Density-matrix bounds for LiPH₂ as its P–H bonds stretch, (4e, 4o)

The model geometry is Cs, with these bond lengths in Å: Li–P 2.34; each P–H 1.44. Angles: H1–P–H2 92°, H1–P–Li 91°. From there P–H1 and P–H2 are set to r = 1.2, 1.44, 1.7, 2.1, 2.4, 2.9 and 3.6 Å, the pieces moving rigidly. At each point H is the Coulomb Hamiltonian of 4 electrons in the 4 natural orbitals of a ¹A′ CASSCF/def2-SVP solution, with 8 inner orbitals (7 a′, 1 a″) kept full. This finite model is defined by its integrals in double precision, and its lower bounds say nothing about the continuum.

Orbitals at 1.44 Å (Cs labels; main atomic weights):
1 (a′): σ(P–H); P 3p 51%, H 1s 45%
2 (a″): σ(P–H); H 1s 55%, P 3p 44%
3 (a″): σ*(P–H); P 3p 52%, H 1s 44%
4 (a′): σ*(P–H); H 1s 50%, P 3p 34%

E(r) is H's lowest singlet eigenvalue, in millihartree (mEh) from −349.229 hartree. The correlation energy will mean its depth below the restricted Hartree–Fock solution of H that is reached from Φ, the closed-shell determinant of these orbitals with most weight in that state. How do the lower bounds hold up along this path, and do MP2 or coupled cluster fall below them?

Energy bounds are rounded outwards (lower ones down, upper ones up), and MP2, CCSD and CCSD(T) energies towards E. The bounds' gaps, and the percentages that follow, come from the printed numbers, and are rounded up where marked ≤.

⟨H⟩ is linear in the one- and two-electron density matrices (the moments), so its minimum under conditions that every state obeys is a lower bound, here certified in interval arithmetic. The minimizing moments are called the optimum. With annihilators a, occupations n = a†a and their total N, ⟨B†B⟩ ≥ 0 for any linear combination B of monomials aa (D), a†a† (Q) or a†a (G). For aaa (T1) or a†aa (T2), the three-electron terms cancel in ⟨B†B + BB†⟩ ≥ 0. The moments are spin-invariant, and obey the sum rules ⟨X(N − 4)⟩ = ⟨XS_z⟩ = 0 for X = 1 or a†a.

Full CI gives the trial state Ψ (¹A′), which is numerically exact, so the gaps below are the lower bounds' own slack.
r | natural occupations | weight of Φ | correlation energy | E ≤
1.2 Å | 1.99 1.98 0.01 0.01 | 0.99 | 22.1 | 36.855
1.44 Å | 1.98 1.97 0.02 0.02 | 0.98 | 30.1 | −30.030
1.7 Å | 1.95 1.95 0.05 0.05 | 0.95 | 43.6 | −3.316
2.1 Å | 1.87 1.87 0.13 0.13 | 0.87 | 75.1 | 74.044
2.4 Å | 1.76 1.76 0.24 0.24 | 0.77 | 108 | 121.630
2.9 Å | 1.50 1.50 0.50 0.50 | 0.56 | 179 | 167.752
3.6 Å | 1.19 1.19 0.81 0.81 | 0.31 | 283 | 185.812

Lower bounds, with each gap as a share of the correlation energy:
r | DQ | DQG | DQG+T1 | DQG+T1+T2
1.2 Å | 23.04 (63%) | 35.958 (4.1%) | 36.848 (0.032%) | 36.854 (≤ 0.0046%)
1.44 Å | −41.54 (38%) | −30.714 (2.3%) | −30.035 (0.017%) | −30.031 (≤ 0.0034%)
1.7 Å | −24.7 (49%) | −4.204 (2.0%) | −3.340 (0.055%) | −3.318 (≤ 0.0046%)
2.1 Å | 32.2 (56%) | 72.583 (1.9%) | 73.889 (0.21%) | 74.017 (0.036%)
2.4 Å | 58.6 (58%) | 119.57 (1.9%) | 121.237 (0.36%) | 121.549 (0.075%)
2.9 Å | 50.4 (66%) | 164.20 (2.0%) | 167.173 (0.32%) | 167.644 (0.060%)
3.6 Å | 16.2 (60%) | 184.292 (0.54%) | 185.718 (0.033%) | 185.782 (0.011%)
mean seconds | 0.01 | 0.02 | 0.02 | 0.04

Next is the DQG optimum, uncertified. An eigenvalue is the least value of a condition's mean square over B with coefficients of norm 1 (– if above −10⁻⁵).
r | DQG gap | largest difference from Ψ's occupations | T1 eigenvalue | T2 eigenvalue | gap closed by T1
1.2 Å | 0.897 | 0.0011 | −0.0015 | −0.0027 | 99.2%
1.44 Å | 0.684 | 0.0016 | −0.0016 | −0.0029 | 99.3%
1.7 Å | 0.888 | 0.0028 | −0.0035 | −0.0061 | 97%
2.1 Å | 1.461 | 0.0035 | −0.0093 | −0.016 | 89%
2.4 Å | 2.06 | 0.0050 | −0.017 | −0.030 | 81%
2.9 Å | 3.552 | 0.0011 | −0.041 | −0.070 | 84%
3.6 Å | 1.520 | 0.036 | −0.069 | −0.12 | 94%

At 1.44 Å, Ψ has the leading weights |2200⟩ 0.977, |1111⟩ 0.010, |2020⟩ 0.0050 (digits are occupations of that point's natural orbitals, in order). The DQG optimum violates T1, for example on orbitals 2 [σ(P–H)] and 3, 4 [σ*(P–H)]. Take B₁ = a₄↓a₄↑a₂↑ and B₂ = a₃↓a₃↑a₂↑ (braces are anticommutators).
rounded mean of | Ψ | DQG
{B₁†, B₁} = n₂↑n₄↑n₄↓ + (1−n₂↑)(1−n₄↑)(1−n₄↓) = 1 − n₂↑ − n₄↑ − n₄↓ + n₂↑n₄↑ + n₂↑n₄↓ + n₄↑n₄↓ | 0.0083 | 0.0108
{B₂†, B₂} = n₂↑n₃↑n₃↓ + (1−n₂↑)(1−n₃↑)(1−n₃↓) | 0.0044 | 0.0035
{B₁†, B₂} = [n₂↑ + (1−n₂↑)]a†₄↑a†₄↓a₃↓a₃↑ = a†₄↑a†₄↓a₃↓a₃↑ | 0.0060 | 0.0071
In the last column the cross term's size exceeds the Cauchy–Schwarz limit √(0.0108×0.0035) = 0.0061. For B = B₁ − 2B₂, ⟨B†B + BB†⟩ = 0.0108 + 4×0.0035 − 4×0.0071 = −0.0036, against 0.0019 in Ψ. Alone, this 2×2 block gives E ≥ −30.292, closing 62% of the gap.

That optimum also violates T2, for example on orbitals 1, 2 [σ(P–H)] and 3, 4 [σ*(P–H)]. Take B₁ = a†₃↓a₄↑a₂↓ and B₂ = a†₄↓a₄↑a₁↓.
rounded mean of | Ψ | DQG
{B₁†, B₁} = n₂↓(1−n₃↓)n₄↑ + (1−n₂↓)n₃↓(1−n₄↑) = n₃↓ − n₂↓n₃↓ + n₂↓n₄↑ − n₃↓n₄↑ | 0.0083 | 0.0107
{B₂†, B₂} = n₁↓n₄↑(1−n₄↓) + (1−n₁↓)(1−n₄↑)n₄↓ | 0.0051 | 0.0034
{B₁†, B₂} = −[n₄↑ + (1−n₄↑)]a†₂↓a†₄↓a₃↓a₁↓ = −a†₂↓a†₄↓a₃↓a₁↓ | −0.0065 | −0.0071
In the last column the cross term's size exceeds the Cauchy–Schwarz limit √(0.0107×0.0034) = 0.0060. For B = B₁ + 2B₂, ⟨B†B + BB†⟩ = 0.0107 + 4×0.0034 − 4×0.0071 = −0.0041, against 0.0027 in Ψ. Alone, this 2×2 block gives E ≥ −30.480, closing 34% of the gap.

At 2.9 Å, where the DQG gap is largest in mEh, Ψ has the leading weights |2200⟩ 0.556, |1111⟩ 0.180, |2020⟩ 0.094. The DQG optimum violates T2, for example on orbitals 1, 2 [σ(P–H)] and 4 [σ*(P–H)]. Take B₁ = a†₁↓a₄↓a₂↑ and B₂ = a†₂↓a₄↓a₁↑.
rounded mean of | Ψ | DQG
{B₁†, B₁} = (1−n₁↓)n₂↑n₄↓ + n₁↓(1−n₂↑)(1−n₄↓) = n₁↓ − n₁↓n₂↑ − n₁↓n₄↓ + n₂↑n₄↓ | 0.193 | 0.196
{B₂†, B₂} = n₁↑(1−n₂↓)n₄↓ + (1−n₁↑)n₂↓(1−n₄↓) | 0.031 | 0.000
{B₁†, B₂} = −[n₄↓ + (1−n₄↓)]a†₂↑a†₂↓a₁↓a₁↑ = −a†₂↑a†₂↓a₁↓a₁↑ | −0.068 | −0.082
In the last column B₂ has a mean square of about zero, which by Cauchy–Schwarz leaves no room for such a cross term. For B = B₁ + 2B₂, ⟨B†B + BB†⟩ = 0.196 + 4×0.000 − 4×0.082 = −0.132, against 0.045 in Ψ. Alone, this 2×2 block gives E ≥ 165.50, closing 37% of the gap.

That optimum also violates T1, for example on orbitals 1, 2 [σ(P–H)] and 4 [σ*(P–H)]. Take B₁ = a₄↑a₂↓a₂↑ and B₂ = a₄↑a₁↓a₁↑.
rounded mean of | Ψ | DQG
{B₁†, B₁} = n₂↑n₂↓n₄↑ + (1−n₂↑)(1−n₂↓)(1−n₄↑) = 1 − n₂↑ − n₂↓ − n₄↑ + n₂↑n₂↓ + n₂↑n₄↑ + n₂↓n₄↑ | 0.186 | 0.196
{B₂†, B₂} = n₁↑n₁↓n₄↑ + (1−n₁↑)(1−n₁↓)(1−n₄↑) | 0.024 | 0.000
{B₁†, B₂} = [n₄↑ + (1−n₄↑)]a†₂↑a†₂↓a₁↓a₁↑ = a†₂↑a†₂↓a₁↓a₁↑ | 0.068 | 0.082
For B = B₁ − 2B₂, the last column gives ⟨B†B + BB†⟩ = 0.196 + 4×0.000 − 4×0.082 = −0.132, against 0.010 in Ψ. Alone, this 2×2 block gives E ≥ 165.37, closing 33% of the gap.

At 3.6 Å, Ψ has the leading weights |2200⟩ 0.309, |1111⟩ 0.238, |2020⟩ 0.167. The DQG optimum violates T1, for example on orbitals 1, 2 [σ(P–H)] and 4 [σ*(P–H)]. Take B₁ = a₄↑a₂↓a₂↑ and B₂ = a₄↑a₁↓a₁↑.
rounded mean of | Ψ | DQG
{B₁†, B₁} = n₂↑n₂↓n₄↑ + (1−n₂↑)(1−n₂↓)(1−n₄↑) = 1 − n₂↑ − n₂↓ − n₄↑ + n₂↑n₂↓ + n₂↑n₄↑ + n₂↓n₄↑ | 0.331 | 0.240
{B₂†, B₂} = n₁↑n₁↓n₄↑ + (1−n₁↑)(1−n₁↓)(1−n₄↑) | 0.002 | 0.000
{B₁†, B₂} = [n₄↑ + (1−n₄↑)]a†₂↑a†₂↓a₁↓a₁↑ = a†₂↑a†₂↓a₁↓a₁↑ | 0.026 | 0.115
For B = B₁ − 2B₂, the last column gives ⟨B†B + BB†⟩ = 0.240 + 4×0.000 − 4×0.115 = −0.220, against 0.235 in Ψ. Alone, this 2×2 block gives E ≥ 184.821, closing 35% of the gap.

MP2, CCSD (iterated from the CISD amplitudes) and CCSD(T) are floating-point values for the same H, on the restricted Hartree–Fock solution that Φ relaxes to. A value below a lower bound is marked with the first rung that shows it. A – means that the method was not run, the reference being too poor, or did not converge. A ? means that the printed bounds do not decide. Unmarked values lie above E.
r | HOMO–LUMO gap (hartree) | MP2 | CCSD | CCSD(T)
1.2 Å | 1.10 | 43.6 | 36.858 | 36.855 ?
1.44 Å | 0.94 | −19.3 | −30.023 | −30.029
1.7 Å | 0.72 | 14.3 | −3.291 | −3.309
2.1 Å | 0.49 | 108.6 | 74.072 | 74.010 < DQG+T1+T2
2.4 Å | 0.40 | 173.5 | 121.36 < DQG+T1+T2 | 121.25 < DQG+T1+T2
2.9 Å | 0.29 | 253.2 | 162.6 < DQG | 162.5 < DQG
3.6 Å | 0.19 | 294.9 | – | –
CCSD(T) is below this H's exact energy at 2.1 Å, 2.4 Å and 2.9 Å, at 2.9 Å by at least 167.644 − 162.5 = 5.144 mEh (2.9% of the correlation energy). CCSD is below this H's exact energy at 2.4 Å and 2.9 Å, at 2.9 Å by at least 167.644 − 162.6 = 5.044 mEh (2.8% of the correlation energy).

One point's lower bound and another's upper bound enclose E(3.6 Å) − E(1.44 Å), which the trial energies put at 215.842.
conditions | at least | at most | width over that
DQG | 184.292 − (−30.030) = 214.322 | 185.812 − (−30.714) = 216.526 | 1.0%
DQG+T1 | 185.718 − (−30.030) = 215.748 | 185.812 − (−30.035) = 215.847 | 0.046%
DQG+T1+T2 | 185.782 − (−30.030) = 215.812 | 185.812 − (−30.031) = 215.843 | 0.014%
DQ proves that 1.44 Å is the lowest of these points in this orbital space.